Weighted clusters for the spin-1/2 Heisenberg model on the three-dimensional Lieb lattice

Spins 1/2 sit on the infinite three-dimensional Lieb lattice (a simple cubic lattice with an extra site on every bond). Its 3D cell has four sites (A, B1 to B3), and B1(0,1,0) is B1 shifted by (0,1,0) cells. Each cell's six bonds are equivalent, with J = 1: A–B1, A–B1(0,1,0), A–B2, A–B2(0,0,1), A–B3, A–B3(−1,0,0).
H = Σ J Sᵢ·Sⱼ counts each bond once, with ħ = 1. Bound the ground-state energy per site, e.

Bounds are rounded outwards (lower ones down, upper ones up), and a tiny safety margin can shift even round values. Gaps and percentages come from the printed numbers.

Let c be the mean of ⟨S·S⟩ over the bonds. Then e = 1.5 c. Adding angular momenta shows 6c ≥ −2 on a six-arm star (A, B1, B2, B3, B1(0,1,0), B2(0,0,1), B3(−1,0,0)). Multiplying by 0.25 gives e ≥ −0.5000.

Any state bounds e from above. These repeat a unit along the given cell vectors, perhaps with commuting or disjoint gates on top, so that interval arithmetic can evaluate them on the infinite lattice.
optimized unit | repeated by | e ≤
four unentangled spins | (1,0,0) (0,1,0) (0,0,1) | −0.375 + 10⁻⁶
four spins with 6 commuting gates exp(−iθSᶻSᶻ), one a bond, in local axes | (1,0,0) (0,1,0) (0,0,1) | −0.4801
one 16-site cluster | (1,1,1) (1,1,−1) (1,−1,1) | −0.4517
one 16-site cluster joined by four 4-site gates | (1,1,0) (1,0,−2) (1,−1,0) | −0.4850

For Anderson's cluster bound, spread one cell's total coupling, 6 for c, over the matching terms in a cluster, to make an operator W. Averaged over its symmetry copies, ⟨W⟩ = 4e in the ground state, so e ≥ λ/4 for its lowest eigenvalue λ. The weights can be tuned, and other terms added with weights that cancel over equivalent places, since neither changes that average. These are six of 42 clusters tried with tuned weights, each the best trade-off of bound and simplicity in its size range, except V, picked as a weaker contrast:
I, A with four of its six neighbours: A, B2, B3, B2(0,0,1), B3(−1,0,0)
II, A with its six neighbours: A, B1, B2, B3, B1(0,1,0), B2(0,0,1), B3(−1,0,0)
III, A with its six neighbours and two further sites: A, B1, B1(0,1,0), A(0,−1,0), A(0,1,0), B2, B3, B2(0,0,1), B3(−1,0,0)
IV, B1 with its two neighbours and ten further sites: B1, A, A(0,−1,0), B1(0,1,0), B1(0,−1,0), B2, B3, B2(0,−1,0), B2(0,0,1), B3(−1,0,0), B3(0,−1,0), B2(0,−1,1), B3(−1,−1,0)
V, A with its six neighbours and six further sites: A, B1, B2, B3, B1(0,1,0), B2(0,0,1), B3(−1,0,0), A(1,0,0), A(−1,0,0), A(0,1,0), A(0,−1,0), A(0,0,1), A(0,0,−1)
VI, a bond with its six neighbours and eight further sites: A, B1, A(0,−1,0), B1(0,1,0), A(0,1,0), B1(0,−1,0), A(0,−2,0), B1(0,2,0), B2, B3, B2(0,0,1), B3(−1,0,0), B2(0,−1,0), B3(0,−1,0), B2(0,−1,1), B3(−1,−1,0)

The table has certified lower bounds on e, with the number of free weights in brackets. The gap is from a row's best bound to the best trial state's energy, relative to that energy's magnitude, 0.4850.
cluster | sites | bonds | equal weights | tuned weights | added pair terms | added four-site terms | gap | seconds
I | 5 | 4 | −0.5626 | none free | none free | none free | 16% | <0.1
II | 7 | 6 | −0.5001 | none free | none free | none free | 3.1% | <0.1
III | 9 | 8 | −0.5964 | −0.5001 (2) | −0.5001 (4) | −0.5001 (13) | 3.1% | 0.4
IV | 13 | 12 | −0.4979 | −0.4972 (2) | −0.4897 (5) | −0.4895 (21) | 0.93% | 2
V | 13 | 12 | −0.6801 | −0.4999 (1) | none free | none free | 3.1% | 0.6
VI | 16 | 15 | −0.5510 | −0.4970 (8) | −0.4891 (33) | not run | 0.85% | 31
On VI, tuned weights close 82% of the gap from −0.5510 and added pair terms 12%.

Number the sites of II from 1 to 7. Equal weights put 1 for c on 1–2, 1–3, 1–4, 1–5, 1–6, 1–7. For total Sᶻ = 1/2, 3/2, 5/2, 7/2, W's lowest levels are −2.0000, −2.0000, −2.0000, 1.5000. Interval Cholesky factorization proves W ≥ −2.0001, so e ≥ −0.5001.

The best lower bound is the table's entry for VI with added pair terms, whose certificate isn't printed. So −0.4891 ≤ e ≤ −0.4850, which is 0.1100 to 0.1141 below the unentangled state's −0.375. Quantum Monte Carlo on 864 sites at temperature 1/40 gives an uncertified −0.4858 ± 0.0001, 80% of the way from the lower bound to the upper.